Seven s and d bosons between the U(5) and O(6) limits: the lowest L = 0 level

In the interacting boson model of a nucleus, seven bosons occupy one s and five d states. With n_d the number of d bosons, d̃_m = (−1)^m d_(−m) and T_k = [d† × d̃] coupled to rank k,
H = 5 n_d − Q·Q, Q = d†s + s†d̃,
in units of the quadrupole strength. Bound E, the lowest energy with angular momentum L = 0.

After allowing for any numerical error, bounds are rounded outwards (lower ones down, upper ones up), and gaps come from the printed numbers. In the pair matrices, diagonal elements are rounded down, and the others away from zero.

Q is a generator of O(6), and Q·Q = σ(σ + 4) − τ(τ + 3) in the labels of O(6) and O(5). So at L = 0, H = f − σ(σ + 4), with f = 5 n_d + τ(τ + 3), and E is at least the sum of the parts' minima. This L allows τ = 0, 3, 6 with n_d = τ, τ + 2, …, and f is least at n_d = 0, τ = 0. With σ ≤ 7, E ≥ 0 − 77 ≥ −77.00. The two parts both conserve τ, and together are tridiagonal in n_d, since σ(σ + 4) = 7·11 − P†P with P = d̃·d̃ − s². At τ = 0 the diagonal is (−35, −37, −23, 7) and the off-diagonal −(√420, √560, √324), with no eigenvalue below −65.50. Next, τ = 3 has none below −40.97 and τ = 6 none below 7.00. So E ≥ −65.50, which is sharp up to rounding, as these matrices are all of H.

H is also a sum over 21 pairs, once one-body terms are shared among 6 partners. On the pair states (s², d²) of spin 0, (sd, d²) of spin 2 and d² of spin 4, the pair Hamiltonian, rounded so that its lowest eigenvalues can only fall, is [−1.6667, −4.4722; −4.4722, 1.3333], [−2.1667, 0; 0, 1.3333] and 1.3333, with lowest eigenvalues ≥ −4.8838, −2.1667 and 1.3333. So E ≥ 21·(−4.8838) ≥ −102.56. Fixing ⟨L·L⟩ = 0 gives −77.01. That optimum is no state, since its unrounded moments give ⟨|d†s − s†d̃|²⟩ ≈ −33 and ⟨T₃·T₃⟩ ≈ −5.0.

Squares of one-body operators can't be negative, so they can be subtracted from H first, as can any multiple of L·L, which vanishes in this sector. The best choice, rounded, is O₁†·O₁ + 2.666 T₃·T₃ + 0.2666 L·L, with O₁ = −0.106 d†s + 0.201 s†d̃. The pair matrices become [−1.6854, −4.3769; −4.3769, 10.2065], [−3.1231, 0; 0, −3.1235] and −3.1235, with lowest eigenvalues ≥ −3.1227, −3.1235 and −3.1235. So E ≥ 21·(−3.1235) ≥ −65.60. Unrounded, the bound is −65.58. Reoptimized, it falls to −66.21 without the squares of rank 2 and −68.51 without T₃·T₃, while any other one kind can be left out to these digits.

The lowest L = 0 states of the three symmetry limits, and diagonalization (72 states), give upper bounds. The relaxations' moments are uncertified.
source | bound on E | ⟨n_d⟩ | ⟨n_d²⟩ | ⟨Q·Q⟩
U(5) vibrator | ≤ −34.99 | 0 | 0 | 35.00
O(6) γ-soft rotor | ≤ −63.87 | 2.63 | 9.00 | 77.00
SU(3) rotor | ≤ −41.26 | 4.31 | 20.36 | 62.80
diagonalization | ≤ −65.49 | 1.98 | 5.94 | 75.41
with squares (30 ms) | ≥ −65.58 | 1.96 | 6.65 | 75.36
pairs and L·L (40 ms) | ≥ −77.01 | 2.00 | 14.00 | 87.00
So −65.50 ≤ E ≤ −65.49, with the lower bound from the tridiagonal matrices. Relative to the quadrupole energy 75.41, the gaps are 15% for the separate Casimirs, 15% for pairs with ⟨L·L⟩ fixed and 0.12% with squares.

Two lower bounds and the upper bound, for even L up to 8:
L | tridiagonal | with squares | E ≤
0 | −65.50 | −65.58 | −65.49
2 | −60.00 | −63.98 | −59.99
4 | −51.81 | −59.57 | −51.80
6 | −40.97 | −49.72 | −40.96
8 | −27.52 | −36.28 | −27.51
E(2) − E(0) lies between 5.49 and 5.51, and the ratio [E(4) − E(0)]/[E(2) − E(0)] between 2.48 and 2.50, which excludes a harmonic vibrator's 2 and a rigid rotor's 10/3.